Pairing of 15 active spin-½ atoms in shells of a 2:1 oblate trap: quasi-spin bounds

The model keeps six levels at ε = 0, 1, 2, 3, 4, 5 (in model units), with room for 1, 2, 4, 6, 9, 12 time-reversed pairs. Of the 15 spin-½ atoms, one in level 5 stays unpaired (seniority 1), and its fixed energy 4 is left out. With p_j pairs in level j, and S₊ = Σ S_j₊ creating a pair in any state,
H = 2 p₂ + 4 p₃ + 6 p₄ + 8 p₅ + 10 p₆ − G S₊S₋, G = 0.15.
Bound the lowest energy E in this sector.

Bounds are rounded outwards (lower ones down, upper ones up), and the terms that go into them to the safe side. Gaps come from the printed numbers, unless stated otherwise.

Blocking leaves Ω = 1, 2, 4, 6, 8, 12 places for 7 pairs. The levels are quasi-spins 1/2, 1, 2, 3, 4, 6, with S_j₊S_j₋ = p_j(Ω_j − p_j + 1). The Fermi sea p = (1, 2, 4, 0, 0, 0) gives E ≤ 20 − 0.15·(1·1 + 2·1 + 4·1) = 18.95. The total quasi-spin is ≤ 33/2, so its Casimir gives S₊S₋ ≤ 7·27 = 189 and E ≥ 20 − 0.15·189 = −8.35. The state φ that attains 189 fills each level to 7/33, and has energy (7/33)·240 − 28.35 ≤ 22.56.

Schur complement. The state φ draws 7 of 33 places without replacement, so its energy variance is (7·26/32)·[2000/33 − (240/33)²] ≤ 43.871. Orthogonal to φ the quasi-spin is ≤ 31/2, so S₊S₋ ≤ 6·26 and H ≥ 20 − 0.15·156 = −3.4. With φ's energy rounded down, the lower root of (22.559 − E)(−3.4 − E) = 43.871 gives E ≥ −5.00.

Pair vibrations (RPA). Close the lowest two levels, with three pairs and energy 4. Let b = S_j₋/√Ω_j above and S_j₊/√Ω_j below. Then b†b is at most the number of excitations and [b, b†] ≤ 1, so Bogoliubov's sum of squares for true bosons, if stable, still bounds H from below. Give the bosons the coupling 0.085, and bound the other 0.065 of G by the Casimir. The modes solve
1/z + 2/(z − 2) + 4/(4 − z) + 6/(6 − z) + 8/(8 − z) + 12/(10 − z) = 1/0.085.
At z = 3.034 the left side is at most 0.330 + 1.935 + 4.141 + 2.023 + 1.611 + 1.723 < 1/0.085, so this chemical potential is stable, and the roots below that are ≤ 0.117 and 2.514. Their shifts from the closed levels give the zero-point energy, and the four extra pairs count at the chemical potential, so E ≥ 4 + 4·3.034 − (0.117 − 0) − (2.514 − 2) − 0.065·189 ≥ 3.22.

Two-level pieces. Write H as a sum of five pieces, each with one step of the spectrum and a share of G, so that E is at least the sum of their minima. With q pairs above level k, a piece is tridiagonal in q, for two quasi-spins that Perron–Frobenius makes maximal.
k | piece | quasi-spins | q | lowest ≥
1 | 2 q − 0.0015 S₊S₋ | 1/2, 16 | 6 to 7 | 11.755
2 | 2 q − 0.027 S₊S₋ | 3/2, 15 | 4 to 7 | 4.804
3 | 2 q − 0.0555 S₊S₋ | 7/2, 13 | 0 to 7 | −2.268
4 | 2 q − 0.048 S₊S₋ | 13/2, 10 | 0 to 7 | −4.060
5 | 2 q − 0.018 S₊S₋ | 21/2, 6 | 0 to 7 | −2.096
Piece 1 has diagonal (11.7555, 13.727) and off-diagonal −0.0015·(√182). Shifted by −11.755, its pivots are 0.000500, 1.2 > 0.
Piece 2 has diagonal (5.003, 6.382, 7.869, 9.464) and off-diagonal −0.027·(√390, √600, √504). Shifted by −4.804, its pivots are 0.199, 0.149, 0.135, 1.9 > 0.
Piece 3 has diagonal (−0.3885, −0.109, 0.3925, 1.116, 2.0615, 3.229, 4.6185, 6.23) and off-diagonal −0.0555·(√182, √600, √1080, √1472, √1650, √1512, √980). Shifted by 2.268, its pivots are 1.88, 1.86, 1.67, 1.39, 1.06, 0.723, 0.441, 1.6 > 0.
Summing all five, E ≥ 8.13.

Barta. No off-diagonal element of H is positive, so E is at least the least local energy Hψ/ψ of any ψ > 0. With the amplitude Π x_j^p_j on each placement of the 7 pairs, Hψ/ψ = Σ 2ε_j p_j − G[7 + (Σ p_j/x_j)(Σ (Ω_j − p_j) x_j)]. For x = 1, 0.941, 0.615, 0.321, 0.228, 0.179, the five lowest of the 414 fillings p and the highest are
(0, 0, 0, 0, 0, 7): 70 − 0.15·(7 + 39.107·9.987) ≥ 10.36
(1, 0, 0, 6, 0, 0): 36 − 0.15·(7 + 19.692·8.314) ≥ 10.39
(1, 2, 0, 4, 0, 0): 28 − 0.15·(7 + 15.587·7.074) ≥ 10.41
(1, 2, 4, 0, 0, 0): 20 − 0.15·(7 + 9.63·5.898) ≥ 10.43
(0, 0, 0, 0, 1, 6): 68 − 0.15·(7 + 37.906·9.938) ≥ 10.44
(0, 0, 4, 0, 0, 3): 46 − 0.15·(7 + 23.264·8.243) ≥ 16.18
So E ≥ 10.36.

The projected BCS state (S₁₊ + 0.65 S₂₊ + 0.37 S₃₊ + 0.21 S₄₊ + 0.14 S₅₊ + 0.099 S₆₊)⁷|blocked⟩/7! has a squared norm of about 0.0135, the t⁷ coefficient of (1 + t) (1 + 0.4225 t)² (1 + 0.1369 t)⁴ (1 + 0.0441 t)⁶ (1 + 0.0196 t)⁸ (1 + 0.009801 t)¹². It has ⟨p⟩ ≈ 0.878, 1.49, 1.88, 1.27, 0.830, 0.649 and, from unrounded values, Σ 2ε_j⟨p_j⟩ ≤ 31.2512 and ⟨S₊S₋⟩ ≥ 125.5678, so E ≤ 31.2512 − 0.15·125.5678 ≤ 12.417. Barta's least and greatest local energies Hψ/ψ for a converged ψ > 0 (414 components, 30 ms) give 12.389 ≤ E ≤ 12.390, with ⟨p⟩ ≈ 0.880, 1.51, 1.91, 1.26, 0.788, 0.654. That upper bound is a gain of 6.56 on the sea, of which this projected state misses 0.41%.

The column G = 0.15 gives the gap from each lower bound above to 12.390, as a share of that gain. The other two use their own gains, and retuned, unrounded bounds.
method | G = 0.0375 | G = 0.15 | G = 0.6 | time
Casimir | 8535% | 316% | 35% | <1 ms
Schur | 8755% | 265% | 15% | <1 ms
bosons | 5.3% | 140% | 21% | 0.2 s
two-level pieces | 366% | 65% | 2.4% | 0.1 s
Barta | 418% | 31% | 0.71% | 70 ms